Barta's bound for the Heisenberg model on an 11-site fragment of the body-centred cubic lattice

For 11 spins 1/2, H = Σ Sᵢ·Sⱼ over 16 bonds: 1–2, 1–3, 2–4, 2–6, 2–7, 3–5, 3–6, 3–8, 4–9, 5–9, 6–9, 6–10, 7–10, 8–10, 9–11, 10–11. Bound the lowest energy E with total Sᶻ = 3/2, and the step from E to the lowest energy with Sᶻ = 5/2.

Bounds are rounded outwards (lower ones down, upper ones up) unless marked “about”. Errors and the step's range come from the printed bounds.

Rotating the sublattice {2,3,9,10} by π about z (Marshall) makes every exchange element −1/2, so E ≥ min Hψ/ψ for any ψ > 0 on the 330 configurations with 4 spins down. By Lieb–Mattis the ground state has spin (7 − 4)/2 = 3/2, so E is its energy. If a counts antiparallel bonds, ψ = 1 has Hψ/ψ = 4 − a. As a is at most 16 and averages 16×2×4×7/(11×10) = 448/55, −12 ≤ E ≤ −4.145.

Take ψ = tᵃ with t = 1.29. Exchanging an antiparallel bond's spins adds −½t^(the change in a) to the diagonal energy. The worst configuration at each a:
a | configurations | down spins of the worst | Hψ/ψ
16 | 1 | {2,3,9,10} | −4 − ½(12t⁻⁴ + 4t⁻⁶) ≥ −6.601
12 | 12 | {2,3,7,9} | −2 − ½(t⁴ + 5t⁻² + 6t⁻⁴) ≥ −5.971
10 | 82 | {2,3,6,9} | −1 − ½(t⁶ + 3 + 6t⁻²) ≥ −6.607
8 | 153 | {2,3,4,6} | −½(t⁴ + 3t² + 3 + t⁻²) ≥ −5.682
6 | 78 | {1,2,3,6} | 1 − ½(2t⁴ + 4t²) ≥ −5.098
4 | 4 | {1,2,4,7} | 2 − ½(t⁶ + 3t⁴) ≥ −4.458
So E ≥ −6.607. Raising t worsens the row a = 10, and lowering it a = 16. Numerically, those values of a hold 21% and 42% of the true state's weight.

For comparison, H is the sum of the stars of 4 bonds around {2,3,9,10}, with the minima −(4 + 2)/4, so E ≥ −4×1.5 = −6.

The eigenvector certifies −5.77279 ≤ E ≤ −5.77278. Barta's and Rayleigh's bounds, each optimized, with parameters counted after symmetry and errors relative to that upper end:
  tᵃ (1 parameter): −6.604 (14%) and −5.506 (4.6%)
  a factor per bond and site (4 parameters): −5.972 (3.5%) and −5.660 (2.0%)
  + pairs at distance 2 (6 parameters): −5.960 (3.2%) and −5.703 (1.2%)
  + all pairs (6 parameters): −5.960 (3.2%) and −5.703 (1.2%)
Rayleigh's best t is about 1.480, and at its unrounded value Barta's bound is about −10.5.

With 3 spins down, such functions give [−4.379, −4.197]. So by them alone the step lies between −4.379 + 5.703 = 1.324 and −4.197 + 5.96 = 1.763. That sector's eigenvector certifies [−4.20833, −4.20832], and the two eigenvectors narrow the difference to [1.56445, 1.56447].